Ising trigonal bipyramid of five spins with a mode that reaches one spin

With Pauli matrices X, Y, Z, and no cut-off on the quanta, whose energy is the unit,
H = h + a†a + gV(a + a†), g = 2,
h = 0.5(X₁ + X₂ + X₃ + X₄ + X₅) + 0.25(Z₁Z₂ + Z₁Z₃ + Z₁Z₄ + Z₁Z₅ + Z₂Z₃ + Z₂Z₄ + Z₂Z₅ + Z₃Z₄ + Z₃Z₅),
V = Z₂.
Enclose the lowest energy E.

Bounds are rounded outwards (lower ones down, upper ones up). Gaps come from the printed numbers.

h has the lowest level −2.685. With |A|² = A†A, dropping |a + gV|² leaves h − 4V² ≥ −6.686, where
V² = 1.
The bound ignores the commutators
C = [h, V] = −iY₂,
D = [V, C] = −2X₂,
C†C = 1.

Eigenstates have ⟨[H, Va]⟩ = ⟨(C − V)a − gV²⟩ = 0. Adding cg times this and its adjoint turns the square into |a + g(1 − c)V − gcC|², and leaves h − g²[(1 + c²)V² − c(1 − c)D + c²C†C]. Its lowest level, a lower bound on E for any c, is at least −6.541 at c = 0.02, −6.474 at 0.03, −6.353 at 0.05, −6.503 at 0.1 and −6.885 at 0.15 (near the best of eleven values tried, 20 ms in all). For c = 0.05 the operator is
h − 4.01V² + 0.19D − 0.01C†C = −4.02 + 0.5(X₁ + X₃ + X₄ + X₅) + 0.12X₂ + 0.25(Z₁Z₂ + Z₁Z₃ + Z₁Z₄ + Z₁Z₅ + Z₂Z₃ + Z₂Z₄ + Z₂Z₅ + Z₃Z₄ + Z₃Z₅).

The adiabatic bound works with the coordinate q = (a + a†)/2 instead. The zero-point energy of an oscillator of frequency κ gives a†a ≥ (1 − κ²)q² − (1 − κ)/2, and what is left can be minimized at each q. The lowest level of h + 4qV is concave in q, so it lies above its chords, and its slope is at most 4 in size. At q = 0, ±0.4, …, ±2.4 it is at least −2.686, −3.897, −5.464, −7.052, −8.646, −10.242, −11.839. With κ = 0.05 the worst piece is −2.257 − 3.9925q + 0.9975q² − 0.475, at q ≈ 2.001, so E ≥ −6.728. A finer and wider grid gives −6.727 at κ = 0.05, and a coherent state at q = 2 gives E ≤ −6.241.

Ritz gives −3.945 with 1 quantum, −4.721 with 2, −5.621 with 4, −6.181 with 8 and −6.242552 with 16. From below, E ≥ x if every 32×32 pivot Fₙ = h + n − x − (n + 1)g²VFₙ₊₁⁻¹V is positive, where a completed square shows Fₙ ≥ n/2 for large n. With that and Ritz at 37 quanta, E is in [−6.2425636, −6.2425635] (90 ms). Relative to the shift from h's level (≈ 3.56) the gaps are 12% (square), 3.1% (commutator) and 14% (adiabatic).

uncertified means | h | D
lowest level at c = 0 | −2.69 | 1.90
at c = 0.05 | −2.67 | 1.80
Ritz state, with ⟨a†a⟩ ≈ 4.0 | −2.26 | 0.13

As g varies, with the lower bounds on the left:
g | square | commutator (c) | adiabatic (κ) | E | coherent state
0.5 | −2.936 | −2.878 (0.25) | −2.957 (0.6) | [−2.825, −2.824] | −2.688
1 | −3.686 | −3.462 (0.25) | −3.723 (0.25) | [−3.359, −3.358] | −3.283
1.5 | −4.936 | −4.605 (0.1) | −4.976 (0.1) | [−4.512, −4.511] | −4.502
2 | −6.686 | −6.353 (0.05) | −6.727 (0.05) | [−6.243, −6.242] | −6.241
3 | −11.686 | −11.263 (0.03) | −11.731 (0.05) | [−11.234, −11.233] | −11.232
4 | −18.686 | −18.352 (0.02) | −18.730 (0) | [−18.231, −18.230] | −18.229